Two-electron density-matrix bounds for furazan (C₂H₂N₂O) with C1–H1 at 2.1 Å, (10e, 9o)

The model geometry is planar C2v, with these bond lengths in Å: C1–C2 1.42; C1–N2, C2–N1 1.30; each N–O 1.33; C1–H1, C2–H2 1.07. Angles: N2–C1–C2 108°, H1–C1–C2 130°. From there C1–H1 is set to 2.1 Å, the pieces moving rigidly. H is the Coulomb Hamiltonian of 10 electrons in the 9 natural orbitals of a ¹A′ CASSCF/6-31G solution, with 13 inner orbitals (13 a′) kept full. This finite model is defined by its integrals in double precision, and its lower bounds say nothing about the continuum.

Orbitals (Cs labels; main atomic weights):
1 (a″): π(N–O); O 2p 80%, N2 2p 11%
2 (a′): σ(N2–O); O 2p 52%, N2 2p 38%
3 (a″): π(C1–C2, C2–N1); C2 2p 41%, C1 2p 33%
4 (a″): π(C–N); N2 2p 39%, N1 2p 34%
5 (a′): σ(C1–H1); H1 1s 46%, C1 2p 37%
6 (a′): σ*(C1–H1); H1 1s 53%, C1 2p 30%
7 (a″): π*(C–N, N–O); N2 2p 35%, N1 2p 26%, C1 2p 17%
8 (a″): π*(C–C, C–N); C2 2p 42%, C1 2p 32%
9 (a′): σ*(N2–O); N2 2p 45%, O 2p 29%

The determinant Φ with occupations |222220000⟩ lies at −260.1871 hartree. E is H's lowest singlet eigenvalue, in millihartree (mEh) from there, and −E will be called the correlation energy. How closely does each positivity condition bound E, and what does it forbid?

Energy bounds are rounded outwards (lower ones down, upper ones up). The gaps and percentages that follow come from the printed numbers, and are rounded down where marked ≥.

⟨H⟩ is linear in the one- and two-electron density matrices (the moments), so its minimum under conditions that every state obeys is a lower bound, here certified in interval arithmetic. The minimizing moments are called the optimum. With annihilators a, occupations n = a†a and their total N, ⟨B†B⟩ ≥ 0 for any linear combination B of monomials aa (D), a†a† (Q) or a†a (G). For aaa (T1) or a†aa (T2), the three-electron terms cancel in ⟨B†B + BB†⟩ ≥ 0. The moments are spin-invariant, and obey the sum rules ⟨X(N − 10)⟩ = ⟨XS_z⟩ = 0 for X = 1 or a†a. So the 10 electrons form 15 singlet and 30 triplet pairs, and the 8 holes 10 and 18. The 906 distinct moments fill blocks of these sizes.
operators | A′ | A″
D, Q, spin 0 | 25 | 20
D, Q, spin 1 | 16 | 20
G, spin 0 | 41 | 40
G, spin 1 | 41 | 40
T1, spin 1/2 | 120 | 120
T1, spin 3/2 | 44 | 40
T2, spin 1/2 | 364 | 365
T2, spin 3/2 | 164 | 160

H couples Φ by V = 181 mEh to a function with occupations |222202000⟩ that lies Δ = 387 above it, so those two alone reach about Δ/2 − √(V² + Δ²/4) = −71. Full CI (2,676 ¹A′ functions) gives a state Ψ with the leading weights |222220000⟩ 0.767, |222202000⟩ 0.115, |221120110⟩ 0.024, |222020200⟩ 0.023, |220220020⟩ 0.0083, |202220002⟩ 0.0075 and occupations 1.982, 1.964, 1.931, 1.892, 1.728, 0.272, 0.124, 0.071, 0.036. Ψ proves E ≤ −194.586 and is numerically exact, so a lower bound's gap to that is its own slack. Among cheaper upper bounds, CISD (121 functions) gives −168, CISDT (541 functions) gives −170 and CISDTQ (1,395 functions) gives −193.03.

In the ladder, Pauli caps each spin orbital at one electron. An eigenvalue is the least value of a condition's mean square over B with coefficients of norm 1, and the last column has those below −10⁻⁵ of the next two conditions, at each optimum.
conditions | E ≥ | gap | gap over −E | seconds | eigenvalues
D | −6918 | 6723.414 | 3455% | 1.4 | Q −4.0, G −20
D+Pauli | −5456 | 5261.414 | 2704% | 1.2 | Q −1.0, G −7.6
DQ | −1557 | 1362.414 | 700% | 1.6 | G −3.0, T1 −0.50
DG | −233.7 | 39.114 | 20% | 1.7 | Q −0.059, T1 −0.058
DQG | −219.3 | 24.714 | 13% | 1.9 | T1 −0.022, T2 −0.033
DQG+T1 | −205.13 | 10.544 | 5.4% | 4.0 | T2 −0.0080
DQG+T2 | −196.102 | 1.516 | 0.78% | 21 | T1 −0.00009
DQG+T1+T2 | −196.095 | 1.509 | 0.78% | 16 | –

D alone lets orbital 5 [σ(C1–H1)] hold 4.13 electrons, and Pauli closes 22% of the D gap.

The D+Pauli optimum violates Q, for example on orbital 1 [π(N–O)]. For B = a†₁↑a†₁↓, B†B = (1−n₁↑)(1−n₁↓) = 1 − n₁↑ − n₁↓ + n₁↑n₁↓ has the mean 0.003 in Ψ, but −0.773 in that optimum. In all, Q closes 74% of the D+Pauli gap. Imposing this inequality alone gives E ≥ −5333, or 3.2% of the gain from Q.

The DQ optimum violates G, for example on orbitals 2 [σ(N2–O)], 5 [σ(C1–H1)], 6 [σ*(C1–H1)] and 9 [σ*(N2–O)]. Take B₁ = a†₆↑a₂↓ and B₂ = a†₅↑a₉↓.
rounded mean of | Ψ | DQ
B₁†B₁ = n₂↓(1−n₆↑) = n₂↓ − n₂↓n₆↑ | 0.849 | −0.252
B₂†B₂ = (1−n₅↑)n₉↓ = n₉↓ − n₅↑n₉↓ | 0.003 | −0.265
B₁†B₂ = a†₂↓a₆↑a†₅↑a₉↓ = a†₂↓a†₅↑a₉↓a₆↑ | 0.003 | −1.148
The last column's −0.265 for B₂ is already impossible, and the cross term makes it worse. For B = B₁ + B₂, ⟨B†B⟩ = −0.252 − 0.265 − 2×1.148 = −2.813, against 0.858 in Ψ. In all, G closes 98% of the DQ gap. Imposing this 2×2 block alone gives E ≥ −1510, or 3.5% of the gain from G. All of G on these 4 orbitals gives E ≥ −1448, or 8.1% of that gain.

The DG optimum violates Q, for example on orbitals 1 [π(N–O)] and 7 [π*(C–N, N–O)]. Take B₁ = a†₇↑a†₇↓ and B₂ = a†₁↑a†₁↓.
rounded mean of | Ψ | DG
B₁†B₁ = (1−n₇↑)(1−n₇↓) = 1 − n₇↑ − n₇↓ + n₇↑n₇↓ | 0.913 | 0.912
B₂†B₂ = (1−n₁↑)(1−n₁↓) = 1 − n₁↑ − n₁↓ + n₁↑n₁↓ | 0.003 | 0.004
B₁†B₂ = a₇↓a₇↑a†₁↑a†₁↓ = a†₁↑a†₁↓a₇↓a₇↑ | −0.047 | −0.111
In the last column the cross term's size exceeds the Cauchy–Schwarz limit √(0.912×0.004) = 0.060. For B = B₁ + 6B₂, ⟨B†B⟩ = 0.912 + 36×0.004 − 12×0.111 = −0.276, against 0.457 in Ψ. In all, Q closes 37% of the DG gap. Imposing this 2×2 block alone gives E ≥ −233.3, or 2.8% of the gain from Q. All of Q on these 2 orbitals gives E ≥ −232.3, or 9.7% of that gain.

The DQG optimum violates T1, for example on orbitals 5 [σ(C1–H1)] and 6 [σ*(C1–H1)]. For B = a₆↓a₆↑a₅↑ (braces are anticommutators), {B†, B} = n₅↑n₆↑n₆↓ + (1−n₅↑)(1−n₆↑)(1−n₆↓) = 1 − n₅↑ − n₆↑ − n₆↓ + n₅↑n₆↑ + n₅↑n₆↓ + n₆↑n₆↓ has the mean 0.001 in Ψ, but −0.006 in that optimum. In all, T1 closes 57% of the DQG gap. Imposing this inequality alone gives E ≥ −219.0, or 2.1% of the gain from T1. All of T1 on these 2 orbitals gives E ≥ −218.8, or 3.5% of that gain.

The DQG optimum violates T2, for example on orbitals 3 [π(C1–C2, C2–N1)], 4 [π(C–N)], 6 [σ*(C1–H1)], 7 [π*(C–N, N–O)] and 8 [π*(C–C, C–N)]. Take B₁ = a†₆↓a₈↑a₃↑ and B₂ = a†₆↓a₇↑a₄↑.
rounded mean of | Ψ | DQG
{B₁†, B₁} = n₃↑(1−n₆↓)n₈↑ + (1−n₃↑)n₆↓(1−n₈↑) = n₆↓ − n₃↑n₆↓ + n₃↑n₈↑ − n₆↓n₈↑ | 0.017 | 0.012
{B₂†, B₂} = n₄↑(1−n₆↓)n₇↑ + (1−n₄↑)n₆↓(1−n₇↑) | 0.022 | 0.008
{B₁†, B₂} = [(1−n₆↓) + n₆↓]a†₃↑a†₈↑a₇↑a₄↑ = a†₃↑a†₈↑a₇↑a₄↑ | 0.013 | 0.015
In the last column the cross term's size exceeds the Cauchy–Schwarz limit √(0.012×0.008) = 0.010. For B = B₁ − B₂, ⟨B†B + BB†⟩ = 0.012 + 0.008 − 2×0.015 = −0.010, against 0.013 in Ψ. In all, T2 closes 94% of the DQG gap. Imposing this 2×2 block alone gives E ≥ −219.1, or 0.9% of the gain from T2. All of T2 on these 5 orbitals gives E ≥ −217.0, or 9.9% of that gain.

T2 closes 86% of the DQG+T1 gap. Its eigenvalue −0.0080 at that optimum belongs to B = 0.47 n₅↓a₅↑ + 0.36 a†₅↓a₆↓a₆↑ − 0.29 n₆↓a₅↑ − 0.26 n₅↑a₆↑ − 0.25 n₆↑a₅↑ + …

The optima's moments, here and above, are uncertified. In this selection, n with no arrow counts both spins, and S is an orbital's spin.
rounded mean of | Ψ | DQG+T1+T2 | DQG+T1 | DQG | DQ
n₁ | 1.982 | 1.980 | 1.976 | 1.968 | 1.236
n₂ | 1.964 | 1.963 | 1.960 | 1.956 | 1.000
n₃ | 1.931 | 1.929 | 1.921 | 1.912 | 1.400
n₄ | 1.892 | 1.890 | 1.880 | 1.869 | 1.346
n₅ | 1.728 | 1.727 | 1.726 | 1.726 | 1.000
n₆ | 0.272 | 0.274 | 0.286 | 0.307 | 1.000
n₇ | 0.124 | 0.127 | 0.132 | 0.127 | 1.017
n₈ | 0.071 | 0.073 | 0.076 | 0.089 | 1.000
n₉ | 0.036 | 0.037 | 0.042 | 0.045 | 1.000
a†₆↑a†₆↓a₅↓a₅↑ | −0.333 | −0.333 | −0.331 | −0.330 | 0.047
a†₇↑a†₇↓a₄↓a₄↑ | −0.161 | −0.161 | −0.165 | −0.174 | −0.012
a†₈↑a†₈↓a₃↓a₃↑ | −0.101 | −0.102 | −0.108 | −0.132 | 0.387
S₇·S₈ | −0.018 | −0.018 | −0.015 | −0.008 | 0.889
S₃·S₄ | −0.017 | −0.017 | −0.013 | −0.010 | −0.024

So −196.095 ≤ E ≤ −194.586. CISD provably holds at least 168/219.3 ≥ 76.6% of the correlation energy by DQG, and 168/196.095 ≥ 85.6% by DQG+T1+T2.